BeHe₃⁹⁺ as an irregular cluster: a two-sided bound from Temple's inequality, with the next level bounded by Sturmians

An electron moves around these fixed nuclei, with positions (x, y, z) in bohr:
  1: charge 4 at (−0.16, 0.13, −0.08)
  2: charge 2 at (0.59, −0.56, −0.14)
  3: charge 2 at (1.09, −0.05, 0.34)
  4: charge 2 at (−0.36, −0.41, 0.41)
E is the ground-state energy. In atomic units, without the constant repulsion between the nuclei, H = −∇²/2 + V, where V is the sum over the nuclei of −(charge)/(distance from the nucleus). Write Δ for ∇².
A variational calculation with many Gaussians gives E ≈ −14.318 (computed). It guides the search, but the proof does not rely on it. The task is to bound E from both sides, without a basis set. Proved bounds are rounded outwards at each step, and the window comes from the printed bounds.

Let E₁ be the next level. On these states (H − E)(H − E₁) ≥ 0, as no level lies between. For a trial state with mean ⟨H⟩ < E₁ and variance σ² = ⟨H²⟩ − ⟨H⟩², that gives
  ⟨H⟩ − σ²/(E₁ − ⟨H⟩) ≤ E ≤ ⟨H⟩ (Temple's inequality).
E₁ may be replaced by a proved lower bound that is still above ⟨H⟩, but not by a variational estimate, which is too high. So first bound E₁ from below.

Let T = (k² − ∇²)/2. By the Birman–Schwinger principle, H has as many levels below −k²/2 as −kT⁻¹V has eigenvalues above k. For one nucleus of charge Z, that operator's eigenvalues are Z/n, and its eigenfunctions are the Sturmians of shell n, which are hydrogen-like orbitals that all have the exponent k. Keep the shells n ≤ N on each nucleus, and raise its other eigenvalues to Z/(N + 1). In the inner product ⟨f|T|g⟩, that gives
  −kT⁻¹V ≤ C + F,
where the number C is the sum of Z/(N + 1) over the nuclei, and F is the sum of Z(1/n − 1/(N + 1)) times the projection on each shell that is kept. F has finite rank, so its eigenvalues are those of a small matrix of the Sturmians' overlaps. These are polynomials times exponentials, such as (1 + kR) exp(−kR) for two 1s Sturmians a distance R apart. If C plus F's second largest eigenvalue on these states is at most k, then E₁ ≥ −k²/2. Here are the smallest such k, rounded up, as shells are added:
  N | size of the matrix | C | k | F's two largest eigenvalues | −k²/2, rounded down
  1 | 4 | 5.000 | 6.04 | 2.007, 1.035 | −18.3
  2 | 20 | 3.333 | 4.89 | 2.780, 1.552 | −12.0
  3 | 56 | 2.500 | 4.59 | 3.344, 2.084 | −10.6
At k = 4.59, the condition was verified in interval arithmetic, which proves E₁ ≥ −10.6.

Terms that are alike share a coefficient, and are written as sums:
  Σ is over all the nuclei
  Σ_A is over nucleus 1
  Σ_C is over nucleus 3
  Σ_K is over the pair (1, 4), 0.76 apart
  Σ_L is over the pair (2, 3), 0.86 apart
  Σ_M is over the pair (1, 2), 1.0 apart
  Σ_N is over the pair (2, 4), 1.1 apart
  Σ_O is over the pair (1, 3), 1.3 apart
  Σ_T is over the triple (1, 2, 4)
Inside a sum, a, b and d are the electron's distances from the first, second and third nucleus. So |∇a| = 1 and Δa = 2/a, and c = ∇a·∇b is the cosine of the angle between the directions to the two nuclei. Also r² = x² + y² + z².

Now take ψ = P, with P a combination of Slater-like functions, so that Hψ = VP − ΔP/2. The variance is the mean square of Hψ/ψ − ⟨H⟩, the deviation of the local energy. The tables of regions show where that is large, but do not steer the search. Each round scans a fixed list of functions, with exponents and constants sized from the variational calculation, skipping any that are nearly combinations of those in use. Of the candidates that do not raise ⟨H⟩ too far, it keeps the one that gives the least σ². The others shown are sampled afterwards, favouring a low σ² or ⟨H⟩ but leaving out near-ties with the one kept. These rounds are only computed, and the last state is then treated rigorously.

Using the computed E, draw an exponent at random near 0.9√(−2E), and round it. Start with equal orbitals on all the nuclei, P = Σ(exp(−4.8a)).
Then ⟨H⟩ ≈ −10.07 and σ² ≈ 120. As ⟨H⟩ is above −10.6, this gives no lower bound yet.

Round 1. The variance comes from these regions:
  region | probability | share of σ² | mean deviation there
  within 0.2 of nucleus 1 | 7% | 2% | −3
  within 0.2 of nucleus 2 | 6% | 27% | 14
  within 0.2 of nucleus 3 | 6% | 30% | 16
  within 0.2 of nucleus 4 | 7% | 27% | 13
  in between | 58% | 10% | −2.9
  over 0.5 from every nucleus | 16% | 4% | −5
Some of the candidates have these Laplacians:
  f = Σ_M(exp(−3.84a − 0.96b)), Δf = Σ_M((−7.68/a − 1.92/b + 0.9216(17 + 8c)) exp(−3.84a − 0.96b)).
  f = Σ_N(exp(−2.4a − 2.4b)), Δf = Σ_N((−4.8/a − 4.8/b + 11.52(1 + c)) exp(−2.4a − 2.4b)).
  f = Σ_C(exp(−6a)), Δf = Σ_C((36 − 12/a) exp(−6a)).
  f = Σ_C(exp(−4.8a)/(0.3 + a)), Δf = Σ_C((−9.6/(a(0.3 + a)) + 23.04/(0.3 + a) − 2/(a(0.3 + a)²) + 9.6/(0.3 + a)² + 2/(0.3 + a)³) exp(−4.8a)).
  f = Σ_M(exp(−2.4a − 2.4b)), Δf = Σ_M((−4.8/a − 4.8/b + 11.52(1 + c)) exp(−2.4a − 2.4b)).
  f = Σ_O(ab exp(−2.4a − 2.4b)), Δf = Σ_O((2a/b + 2b/a − 4.8a(2 + c) − 4.8b(2 + c) + 2c + 11.52ab(1 + c)) exp(−2.4a − 2.4b)).
With the coefficients that minimize σ² for each of the 90 candidates, the results include:
  function | its coefficient | ⟨H⟩ | σ²
  Σ_M(exp(−3.84a − 0.96b)) | 61 | −14.10 | 3.23
  Σ_N(exp(−2.4a − 2.4b)) | 2800 | −10.26 | 15.1
  Σ_C(exp(−6a)) | −0.63 | −10.81 | 98.9
  Σ_C(exp(−4.8a)/(0.3 + a)) | −0.15 | −10.64 | 96.2
  Σ_M(exp(−2.4a − 2.4b)) | 55 | −12.01 | 17.2
  Σ_O(ab exp(−2.4a − 2.4b)) | 56 | −11.13 | 14.5
Keep Σ_M(exp(−3.84a − 0.96b)). Rounded, P = Σ(exp(−4.8a)) + 60 Σ_M(exp(−3.84a − 0.96b)).
Then ⟨H⟩ ≈ −14.10 and σ² ≈ 3.2. Temple's correction is about 3.2/3.5 ≈ 0.91.

Round 2. The variance comes from these regions:
  region | probability | share of σ² | mean deviation there
  within 0.2 of nucleus 1 | 20% | 25% | −0.3
  within 0.2 of nucleus 2 | under 0.5% | 1% | 1.6
  within 0.2 of nucleus 3 | under 0.5% | 5% | 11
  within 0.2 of nucleus 4 | under 0.5% | 2% | −4.5
  in between | 61% | 59% | 0.1
  over 0.5 from every nucleus | 19% | 8% | 0.1
Some of the candidates have these Laplacians:
  f = Σ_A(exp(−4.8a)), Δf = Σ_A((23.04 − 9.6/a) exp(−4.8a)).
  f = Σ_M((a² − b²) exp(−6a)), Δf = Σ_M((−36a + 12b²/a + 36a² − 36b² + 24bc) exp(−6a)).
  f = Σ_N(exp(−4.8a)/(0.3 + b)), Δf = Σ_N((−9.6/(a(0.3 + b)) + 23.04/(0.3 + b) − 2/(b(0.3 + b)²) + 9.6c/(0.3 + b)² + 2/(0.3 + b)³) exp(−4.8a)).
  f = y² exp(−4.8√(0.1 + r²))/(0.1 + r²), Δf = (2/(0.1 + r²) − 33.6y²/((0.1 + r²)√(0.1 + r²)) − 14y²/(0.1 + r²)² + 23.04r²y²/(0.1 + r²)² + 24r²y²/((0.1 + r²)²√(0.1 + r²)) + 8r²y²/(0.1 + r²)³) exp(−4.8√(0.1 + r²)).
  f = Σ_K(exp(−2.4a − 2.4b)/(a + b)), Δf = Σ_K((−4.8/(a(a + b)) − 4.8/(b(a + b)) + 11.52(1 + c)/(a + b) − 2/(a(a + b)²) − 2/(b(a + b)²) + 9.6(1 + c)/(a + b)² + 4(1 + c)/(a + b)³) exp(−2.4a − 2.4b)).
  f = Σ_K(exp(−2.4a − 2.4b)), Δf = Σ_K((−4.8/a − 4.8/b + 11.52(1 + c)) exp(−2.4a − 2.4b)).
With the coefficients that minimize σ² for each of the 89 candidates, the results include:
  function | its coefficient | ⟨H⟩ | σ²
  Σ_A(exp(−4.8a)) | 9.3 | −14.15 | 2.30
  Σ_M((a² − b²) exp(−6a)) | −4.3 | −14.15 | 2.13
  Σ_N(exp(−4.8a)/(0.3 + b)) | no gain (meaning under about 1%)
  y² exp(−4.8√(0.1 + r²))/(0.1 + r²) | 3.2 | −14.11 | 3.16
  Σ_K(exp(−2.4a − 2.4b)/(a + b)) | 8.2 | −14.17 | 2.66
  Σ_K(exp(−2.4a − 2.4b)) | 13 | −14.20 | 2.47
Keep Σ_M((a² − b²) exp(−6a)). Rounded, P = Σ(exp(−4.8a)) + 80 Σ_M(exp(−3.84a − 0.96b)) − 4 Σ_M((a² − b²) exp(−6a)).
Then ⟨H⟩ ≈ −14.15 and σ² ≈ 2.1. Temple's correction is about 2.1/3.6 ≈ 0.58.

Round 3. The variance comes from these regions:
  region | probability | share of σ² | mean deviation there
  within 0.2 of nucleus 1 | 22% | 17% | 0.5
  within 0.2 of nucleus 3 | under 0.5% | 3% | 9
  within 0.2 of nucleus 4 | under 0.5% | 6% | −6
  over 0.5 from every nucleus | 18% | 10% | −0.1
  elsewhere | 60% | 64% | −0.1
Some of the candidates have these Laplacians:
  f = Σ_L((a² − b²) exp(−6a)), Δf = Σ_L((−36a + 12b²/a + 36a² − 36b² + 24bc) exp(−6a)).
  f = Σ_K(exp(−3a − 3b)), Δf = Σ_K((−6/a − 6/b + 18 + 18c) exp(−3a − 3b)).
  f = Σ_N(exp(−2.4a − 2.4b)/(a + b)), Δf = Σ_N((−4.8/(a(a + b)) − 4.8/(b(a + b)) + 11.52(1 + c)/(a + b) − 2/(a(a + b)²) − 2/(b(a + b)²) + 9.6(1 + c)/(a + b)² + 4(1 + c)/(a + b)³) exp(−2.4a − 2.4b)).
With the coefficients that minimize σ² for each of the 88 candidates, the results include:
  function | its coefficient | ⟨H⟩ | σ²
  Σ_L((a² − b²) exp(−6a)) | no gain
  Σ_K(exp(−3a − 3b)) | 59 | −14.256 | 1.01
  Σ_K(exp(−2.4a − 2.4b)) | 49 | −14.287 | 0.533
  Σ_T(abd exp(−1.6a − 1.6b − 1.6d)) | 21 | −14.172 | 1.92
  Σ_N(exp(−2.4a − 2.4b)/(a + b)) | 16 | −14.165 | 1.97
Keep Σ_K(exp(−2.4a − 2.4b)). Rounded, P = Σ(exp(−4.8a)) + 140 Σ_M(exp(−3.84a − 0.96b)) − 14 Σ_M((a² − b²) exp(−6a)) + 50 Σ_K(exp(−2.4a − 2.4b)).
Then ⟨H⟩ ≈ −14.29 and σ² ≈ 0.53. Temple's correction is about 0.53/3.7 ≈ 0.14.

Round 4. The variance comes from these regions:
  region | probability | share of σ² | mean deviation there
  within 0.2 of nucleus 1 | 20% | 18% | within ±0.05
  within 0.2 of nucleus 2 | under 0.5% | 2% | −2.7
  within 0.2 of nucleus 3 | under 0.5% | 1% | 3
  within 0.2 of nucleus 4 | 1% | 4% | 1.0
  in between | 61% | 60% | within ±0.05
  over 0.5 from every nucleus | 18% | 15% | −0.1
Some of the candidates have these Laplacians:
  f = y exp(−4.8√(0.3 + r²))/(0.3 + r²), Δf = (−24y/((0.3 + r²)√(0.3 + r²)) − 10y/(0.3 + r²)² + 23.04r²y/(0.3 + r²)² + 24r²y/((0.3 + r²)²√(0.3 + r²)) + 8r²y/(0.3 + r²)³) exp(−4.8√(0.3 + r²)).
  f = Σ_N((a² − b²) exp(−6a)), Δf = Σ_N((−36a + 12b²/a + 36a² − 36b² + 24bc) exp(−6a)).
  f = Σ_K(ab exp(−3a − 3b)), Δf = Σ_K((2a/b + 2b/a − 6a(2 + c) − 6b(2 + c) + 2c + 18ab(1 + c)) exp(−3a − 3b)).
  f = Σ_A(a exp(−6a)), Δf = Σ_A((2/a − 24 + 36a) exp(−6a)).
  f = Σ_M((b² − a²) exp(−6b)), Δf = Σ_M((12a²/b − 36b − 36a² + 24ac + 36b²) exp(−6b)).
With the coefficients that minimize σ² for each of the 87 candidates, the results include:
  function | its coefficient | ⟨H⟩ | σ²
  y exp(−4.8√(0.3 + r²))/(0.3 + r²) | 42 | −14.299 | 0.355
  Σ_N((a² − b²) exp(−6a)) | −0.69 | −14.288 | 0.522
  Σ_K(ab exp(−3a − 3b)) | 37 | −14.293 | 0.454
  Σ_A(a exp(−6a)) | 21 | −14.300 | 0.280
  Σ_M((b² − a²) exp(−6b)) | −0.84 | −14.288 | 0.522
Keep Σ_A(a exp(−6a)). Rounded, P = Σ(exp(−4.8a)) + 120 Σ_M(exp(−3.84a − 0.96b)) − 18 Σ_M((a² − b²) exp(−6a)) + 40 Σ_K(exp(−2.4a − 2.4b)) + 20 Σ_A(a exp(−6a)).
Then ⟨H⟩ ≈ −14.300 and σ² ≈ 0.28. Temple's correction is about 0.28/3.7 ≈ 0.076.

Round 5. The variance comes from these regions:
  region | probability | share of σ² | mean deviation there
  within 0.2 of nucleus 1 | 21% | 15% | 0.12
  within 0.2 of nucleus 2 | under 0.5% | 3% | −2.3
  within 0.2 of nucleus 3 | under 0.5% | 4% | 4
  within 0.2 of nucleus 4 | 1% | 3% | 0.4
  in between | 61% | 51% | 0.02
  over 0.5 from every nucleus | 17% | 24% | −0.2
Some of the candidates have these Laplacians:
  f = Σ_O(ab exp(−3a − 3b)), Δf = Σ_O((2a/b + 2b/a − 6a(2 + c) − 6b(2 + c) + 2c + 18ab(1 + c)) exp(−3a − 3b)).
  f = z exp(−6√(0.3 + r²)), Δf = (36r²z/(0.3 + r²) + 6r²z/((0.3 + r²)√(0.3 + r²)) − 30z/√(0.3 + r²)) exp(−6√(0.3 + r²)).
  f = Σ_K(exp(−4.8a)/(0.3 + b)), Δf = Σ_K((−9.6/(a(0.3 + b)) + 23.04/(0.3 + b) − 2/(b(0.3 + b)²) + 9.6c/(0.3 + b)² + 2/(0.3 + b)³) exp(−4.8a)).
  f = Σ_C(exp(−15a)), Δf = Σ_C((225 − 30/a) exp(−15a)).
With the coefficients that minimize σ² for each of the 86 candidates, the results include:
  function | its coefficient | ⟨H⟩ | σ²
  Σ_O(ab exp(−3a − 3b)) | 64 | −14.307 | 0.235
  z exp(−6√(0.3 + r²)) | 100 | −14.307 | 0.205
  Σ_K(exp(−4.8a)/(0.3 + b)) | no gain
  Σ_A(exp(−4.8a)) | 20 | −14.297 | 0.225
  Σ_C(exp(−15a)) | −0.24 | −14.301 | 0.269
Keep z exp(−6√(0.3 + r²)). Rounded, P = Σ(exp(−4.8a)) + 110 Σ_M(exp(−3.84a − 0.96b)) − 15 Σ_M((a² − b²) exp(−6a)) + 30 Σ_K(exp(−2.4a − 2.4b)) + 20 Σ_A(a exp(−6a)) + 100z exp(−6√(0.3 + r²)).
Then ⟨H⟩ ≈ −14.307 and σ² ≈ 0.21. Temple's correction is about 0.21/3.7 ≈ 0.057.

Round 6. The variance comes from these regions:
  region | probability | share of σ² | mean deviation there
  within 0.2 of nucleus 1 | 21% | 14% | 0.12
  within 0.2 of nucleus 2 | under 0.5% | 2% | −1.8
  within 0.2 of nucleus 3 | under 0.5% | 7% | 5
  within 0.2 of nucleus 4 | 1% | 2% | −0.3
  in between | 61% | 56% | 0.03
  over 0.5 from every nucleus | 17% | 19% | −0.21
Some of the candidates have these Laplacians:
  f = Σ_O(exp(−2.4a − 2.4b)), Δf = Σ_O((−4.8/a − 4.8/b + 11.52(1 + c)) exp(−2.4a − 2.4b)).
  f = Σ_K((a − b)² exp(−2.4a − 2.4b)), Δf = Σ_K((4(a − b)/a − 4.8(a − b)²/a − 4(a − b)/b − 4.8(a − b)²/b + 4(1 − c) + 11.52(1 + c)(a − b)²) exp(−2.4a − 2.4b)).
  f = r² exp(−4.8√(0.1 + r²)), Δf = (6 + 23.04r⁴/(0.1 + r²) + 4.8r⁴/((0.1 + r²)√(0.1 + r²)) − 33.6r²/√(0.1 + r²)) exp(−4.8√(0.1 + r²)).
With the coefficients that minimize σ² for each of the 85 candidates, the results include:
  function | its coefficient | ⟨H⟩ | σ²
  Σ_O(exp(−2.4a − 2.4b)) | 9.9 | −14.310 | 0.194
  Σ_C(exp(−15a)) | −0.24 | −14.308 | 0.191
  Σ_K((a − b)² exp(−2.4a − 2.4b)) | 4.9 | −14.307 | 0.199
  r² exp(−4.8√(0.1 + r²)) | 18 | −14.312 | 0.153
Keep r² exp(−4.8√(0.1 + r²)). Rounded, P = Σ(exp(−4.8a)) + 94 Σ_M(exp(−3.84a − 0.96b)) − 13 Σ_M((a² − b²) exp(−6a)) + 25 Σ_K(exp(−2.4a − 2.4b)) + 16 Σ_A(a exp(−6a)) + 90z exp(−6√(0.3 + r²)) + 20r² exp(−4.8√(0.1 + r²)).
Then ⟨H⟩ ≈ −14.312 and σ² ≈ 0.16. Temple's correction is about 0.16/3.7 ≈ 0.043.
One more round still finds a gain, but only six rounds were planned, so stop here.

For the last state kept, integration with interval arithmetic on boxes, with separate bounds at the nuclei and far away, gives −14.3153 ≤ ⟨H⟩ ≤ −14.3093 and σ² ≤ 0.159. Temple's correction is at most 0.159/3.70 ≤ 0.0430, which proves −14.3583 ≤ E ≤ −14.3093, a window of 0.049.